Dicke model of 2 + 5 + 20 qubits with a diamagnetic term and a direct dipole coupling

Qubits with Pauli matrices X, Y, Z form groups of N = 2, 5 and 20, and Σₛ sums over group s. They couple to an untruncated mode through q = a + a† and yₛ = ΣₛXᵢ/√Nₛ. In units of a's quantum,
H = a†a + 0.125Σ₁Zᵢ + 0.25Σ₂Zᵢ + 0.5Σ₃Zᵢ + 0.25q² + 0.6qy₁ + 0.2qy₂ + 0.6qy₃ + 0.25y₂y₃.
Enclose the ground energy E over all spin sectors, and ⟨q²⟩.

Bounds are rounded outwards (lower ones down, upper ones up), and product states' energies are rounded up. Gaps come from the printed numbers.

With |A|² = A†A, a†a = |a − a†|²/4 + q²/4 − 1/2, so the commuting coordinates x = (q, y₁, y₂, y₃) have the potential xᵀKx/4, with K = [2, 1.2, 0.4, 1.2; 1.2, 0, 0, 0; 0.4, 0, 0, 0.5; 1.2, 0, 0.5, 0]. The qubits' splittings are Δ = 0.25, 0.5, 1. If each group were an oscillator (Holstein–Primakoff), the squared frequencies would be the eigenvalues of diag(1, 0.25, 0.5, 1)(K + diag(0, 0.25, 0.5, 1)), so z⁴ − 3.3125z³ + 0.948125z² + 0.3309375z − 0.041875 = 0 and z ≈ −0.261, 0.106, 0.512, 2.96. A negative root means that ⟨X⟩ = 0 is unstable at large N, so there is no estimate. A product state with ⟨X⟩ = 0.991, −0.308, 0.553, and each mode in its best Gaussian state, gives E ≤ −12.164. Ritz's method on 1638 permutation-symmetric states about it gives E ≤ −12.276, a gain of C ≈ 0.112.

From below, subtract |A|²/4 for one operator A on each mode and each qubit, as if the ground state were a Gaussian in x.
For a: A = (a − a†) + 1.331q + 1.105y₁ + 0.154y₂ + 0.585y₃. Its commutator leaves (1.331 − 1)/2 = 0.1655.
For a qubit of group 1: A = −icY + 1.358(X − y₁/√2) + (0.108q + 0.365y₁ + 0.005y₂ − 0.088y₃)/√2. Its own X has the weight 1.358 + (0.365 − 1.358)/2 = 0.8615, so c = 0.25/0.8615 ≈ 0.29019 makes the commutator supply 0.125Z. In the sum over the group, Σ(X − y/√N)² = N − y² and its cross terms cancel, so the group costs 2(c² + 1.358²)/4 ≤ 0.965.
For a qubit of group 2: A = −icY + 0.74(X − y₂/√5) + (0.101q + 0.035y₁ + 0.666y₂ + 0.238y₃)/√5. Its own X has the weight 0.74 + (0.666 − 0.74)/5 = 0.7252, so c = 0.5/0.7252 ≈ 0.68946, and the cost is 5(c² + 0.74²)/4 ≤ 1.279.
For a qubit of group 3: A = −icY + 1.101(X − y₃/√20) + (0.452q − 0.696y₁ + 0.28y₂ + 0.895y₃)/√20. Its own X has the weight 1.101 + (0.895 − 1.101)/20 = 1.0907, so c = 1/1.0907 ≈ 0.916842, and the cost is 20(c² + 1.101²)/4 ≤ 10.265.
Let W's rows be the linear forms in x that end each A. What is left of K is
K + diag(0, 1.358², 0.74², 1.101²) − WᵀW = [0.00227, 0.000882, 0.00066, 0.002291; 0.000882, 0.004273, −0.000425, 0.000285; 0.00066, −0.000425, 0.001903, 0.001242; 0.002291, 0.000285, 0.001242, 0.004563].
That is positive semidefinite, with the nonzero pivots 0.0023, 0.0039, 0.0016, 0.0020, so E ≥ 0.1655 − 0.965 − 1.279 − 10.265 = −12.3435.

With more digits, and with parts of W left out:
restriction | lower bound | gap/C | time
no x in the mode's A (adiabatic) | −12.906 | 5.6 | 20 ms
W diagonal | −13.411 | 10 | 10 ms
no q in the qubits' A | −12.396 | 1.1 | 10 ms
no y in the mode's A | −12.855 | 5.2 | 10 ms
no restriction | −12.336 | 0.54 | 10 ms

Re-optimized squares give H + 0.05q² ≥ −12.102 and H − 0.05q² ≥ −12.656. Subtracting E ≤ −12.276 and dividing shows 3.48 ≤ ⟨q²⟩ ≤ 7.6 in the ground state, where a's vacuum has 1.

With one thing changed, and C taken afresh in each row:
change | product state's ⟨X⟩ | its energy | oscillator estimate | E | gap/C
mode–qubit couplings × 0.25 | 0, 0, 0 | −11.29289 | −11.36089 | [−11.35816, −11.35760] | 0.0087
× 0.5 | 0, 0, 0 | −11.2928 | −11.4458 | [−11.4221, −11.4205] | 0.013
× 0.75 | 0.935, −0.229, 0.257 | −11.445 | unstable | [−11.622, −11.603] | 0.12
× 1.5 | 0.999, 0.737, 0.892 | −17.869 | unstable | [−17.988, −17.919] | 1.4
× 2 | 1, 0.964, 0.969 | −30.365 | unstable | [−30.433, −30.382] | 3.0
each N × 4 | 0.991, −0.308, 0.553 | −49.280 | unstable | [−49.438, −49.388] | 0.46
each N × 20 | 0.991, −0.308, 0.553 | −247.229 | unstable | [−247.384, −247.336] | 0.45